A sum of squares for two coupled anharmonic coordinates

(a) A particle in two dimensions has H = −∇² + V with V = x⁴/2 + x²y²/2 + 2y⁴ + xy/4 (ħ²/2m = 1). E₀ is its lowest energy. Enclose E₀ between a sum of squares and a Gaussian.
(b) As in (a), with V = x⁴/2 + 2x²y² + 2y⁴ + xy/4.
(c) As in (a), with V = x⁴/2 + 4x²y² + 2y⁴ + xy/4.

Bounds are rounded outwards (lower ones down, upper ones up). Gaps and percentages come from the rounded numbers as printed.

(a) For any real vector field W, H = ΣAᵢ†Aᵢ + U with Aᵢ = ∂ᵢ + Wᵢ and U = V + div W − |W|². So E₀ ≥ min U.

W = (x, y) has div W = 2 and |W|² = x² + y², so
  U = x⁴/2 + x²y²/2 + 2y⁴ − x² + xy/4 − y² + 2
    = (1/2)(x² − 1)² + 2(y² − 1/4)² + (1/2)(xy + 1/4)² + 43/32
and E₀ ≥ 43/32 > 1.343.

W = (2x/3, 4y/3) has div W = 2 and |W|² = 4x²/9 + 16y²/9, so
  U = x⁴/2 + x²y²/2 + 2y⁴ − 4x²/9 + xy/4 − 16y²/9 + 2
    = (1/2)(x² − 4/9)² + 2(y² − 4/9)² + (1/2)(xy + 1/4)² + 3823/2592
and E₀ ≥ 3823/2592 > 1.474.

W = (3x/4 + y/20, x/20 + 5y/4) has div W = 2 and |W|² = 113x²/200 + xy/5 + 313y²/200, so
  U = x⁴/2 + x²y²/2 + 2y⁴ − 113x²/200 + xy/20 − 313y²/200 + 2
    = (1/2)(x² + y²/2 − 59/100)² + (15/8)(y² − 259/750)² + (1/40)(x + y)² + 15022/9375
and E₀ ≥ 15022/9375 > 1.602.

Upper bound. Let ψ² be Gaussian with covariance C = [[α, κ], [κ, β]] and mean 0, so that its kinetic energy is tr C⁻¹/4. Here ⟨V⟩ = 3α²/2 + αβ/2 + κ² + 6β² + κ/4. With α = 1/2, β = 1/4 and κ = 0, E₀ ≤ (1/2 + 1) + (3/8 + 1/16 + 3/8) = 37/16 < 2.313.

So 1.602 ≤ E₀ ≤ 2.313, a gap of 32% of the zero-point energy (2.25). Numerically (uncertified) E₀ ≈ 2.2389. On the same scale the lower bounds 1.343, 1.474 and 1.602 miss it by 40%, 34% and 28%, and the upper by 3.3%.

(b) W = (x, y) has div W = 2 and |W|² = x² + y², so
  U = x⁴/2 + 2x²y² + 2y⁴ − x² + xy/4 − y² + 2
    = (1/2)(x² + y² − 1)² + 3y⁴/2 + (xy + 1/8)² + 95/64
and E₀ ≥ 95/64 > 1.48.

W = (x, 3y/2) has div W = 5/2 and |W|² = x² + 9y²/4, so
  U = x⁴/2 + 2x²y² + 2y⁴ − x² + xy/4 − 9y²/4 + 5/2
    = (1/2)(x² + 3y²/2 − 1)² + (7/8)(y² − 3/7)² + (1/2)(xy + 1/4)² + 405/224
and E₀ ≥ 405/224 > 1.80.

W = (x + y/20, x/20 + 7y/5) has div W = 12/5 and |W|² = 401x²/400 + 6xy/25 + 157y²/80, so
  U = x⁴/2 + 2x²y² + 2y⁴ − 401x²/400 + xy/100 − 157y²/80 + 12/5
    = (1/2)(x² + 11y²/6 − 401/400)² + (23/72)(y² − 39/200)² + (1/6)(xy + 3/100)² + 4713/2500
and E₀ ≥ 4713/2500 > 1.88.

Upper bound. Here ⟨V⟩ = 3α²/2 + 2αβ + 4κ² + 6β² + κ/4. With α = 3/8, β = 1/4 and κ = −1/200, E₀ ≤ (2500/3749 + 3750/3749) + (27/128 + 469/2500 + 3/8 − 1/800) < 2.44.

So 1.88 ≤ E₀ ≤ 2.44, a gap of 23% of the zero-point energy (2.40). Numerically (uncertified) E₀ ≈ 2.400. On the same scale the lower bounds 1.48, 1.80 and 1.88 miss it by 38%, 25% and 22%, and the upper by 1.7%.

(c) W = (x, y) has div W = 2 and |W|² = x² + y², so
  U = x⁴/2 + 4x²y² + 2y⁴ − x² + xy/4 − y² + 2
    = (1/2)(x² + y² − 1)² + 3y⁴/2 + 3(xy + 1/24)² + 287/192
and E₀ ≥ 287/192 > 1.49.

W = (x, 3y/2) has div W = 5/2 and |W|² = x² + 9y²/4, so
  U = x⁴/2 + 4x²y² + 2y⁴ − x² + xy/4 − 9y²/4 + 5/2
    = (1/2)(x² + 3y²/2 − 1)² + (7/8)(y² − 3/7)² + (5/2)(xy + 1/20)² + 2053/1120
and E₀ ≥ 2053/1120 > 1.83.

Upper bound. Here ⟨V⟩ = 3α²/2 + 4αβ + 8κ² + 6β² + κ/4. With α = 3/8, β = 1/4 and κ = −1/200, E₀ ≤ (2500/3749 + 3750/3749) + (27/128 + 469/1250 + 3/8 − 1/800) < 2.63.

So 1.83 ≤ E₀ ≤ 2.63, a gap of 31% of the zero-point energy (2.58). Numerically (uncertified) E₀ ≈ 2.577. On the same scale the lower bounds 1.49 and 1.83 miss it by 42% and 29%, and the upper by 2.1%.